Is there a gap in a qutrit chain with the moves 01 ↔ 10 and 02 ↔ 11 ↔ 20?

Each site of an infinite chain has the states |0⟩, |1⟩, |2⟩, and H = Σhᵢ, where hᵢ acts on 2 consecutive sites as P₁ + P₂ + P₃, with orthogonal projectors on
P₁: |01⟩ − |10⟩
P₂: |02⟩ − |11⟩ + 2|20⟩
P₃: the span of |12⟩, |22⟩
Bound Δ, the infimum of the positive spectrum over all finite defects and domain walls between zero-energy states.

Lower bounds on the levels εₘ are rounded down.

The moves conserve the count N(1) + 2N(2). Up to period 3, the repeating pattern on which no term acts is 0.

On 3 sites, h₁+h₂ splits the strings on which it acts into connected classes:
001 010 100: [[1,−1,0], [−1,2,−1], [0,−1,1]]/2, eigenvalues 0, 1/2, 3/2
002 011 020 101 110 200: [[1,−1,2,0,0,0], [−1,4,−2,−3,0,0], [2,−2,5,0,−1,2], [0,−3,0,6,−3,0], [0,0,−1,−3,4,−2], [0,0,2,0,−2,4]]/6, characteristic polynomial x²(12x² − 14x + 3)(12x² − 34x + 23), eigenvalues 0 (×2), (7 − √13)/12, (7 + √13)/12, (17 − √13)/12, (17 + √13)/12
012 021 102 111 120 201 210: [[9,0,−3,0,0,0,0], [0,1,0,−1,0,2,0], [−3,0,4,−1,2,0,0], [0,−1,−1,2,−2,−2,0], [0,0,2,−2,10,0,0], [0,2,0,−2,0,7,−3], [0,0,0,0,0,−3,3]]/6, characteristic polynomial x(72x⁶ − 432x⁵ + 964x⁴ − 976x³ + 439x² − 78x + 3), eigenvalues 0, 0.0520, 0.357, 0.453, 1.55, …
022 112 202 211 220: [[7,−1,2,0,0], [−1,7,−2,0,0], [2,−2,5,−1,2], [0,0,−1,1,−2], [0,0,2,−2,10]]/6, characteristic polynomial (x − 1)(9x⁴ − 36x³ + 44x² − 16x + 1), eigenvalues 0.0783, 0.489, 1, 1.51, …
121 (and 2 more with this spectrum): 1
122 (and 1 more with this spectrum): 2

Lower bounds. Let εₘ be the least nonzero level of m consecutive terms with open ends. Terms more than 1 apart commute, so their products are ≥ 0, and ‖h‖ ≤ 1. Squaring the block and adding its translates, as Knabe did, then gives Δ ≥ (mεₘ − 1)/(m − 1), which no length below makes positive. A semidefinite program also looks for a γ for which H² − γH splits into positive m-term pieces and positive distant products, so Δ ≥ γ.
m | largest matrix | εₘ ≥ | in the class of | unknowns in the program | γ | seconds
2 | 7 | 0.0520 | 012 | 4 | fails (≈ −0.75) | 0.01
3 | 19 | 0.0264 | 0012 | 54 | fails (≈ −0.055) | 0.03
4 | 51 | 0.0157 | 00012 | – | not run | 0.01
5 | 141 | 0.0104 | 000012 | – | not run | 0.05

Upper bounds. H maps a finite defect in such patterns only to other shapes and positions of it, and any positive level among these is at least Δ (z is the Bloch phase per step, tried at ±1). A search of hundreds of defects for low levels gave this example:
- …000 1 000… only hops, in steps of 1. On it 2H = 2 − z − z⁻¹. Its rank is 0 at z = 1 but 1 at z = −1. So a band rises continuously from zero, as about 0.50 times the squared change in wave number.

Hence Δ = 0, and no block of any length could give a positive bound.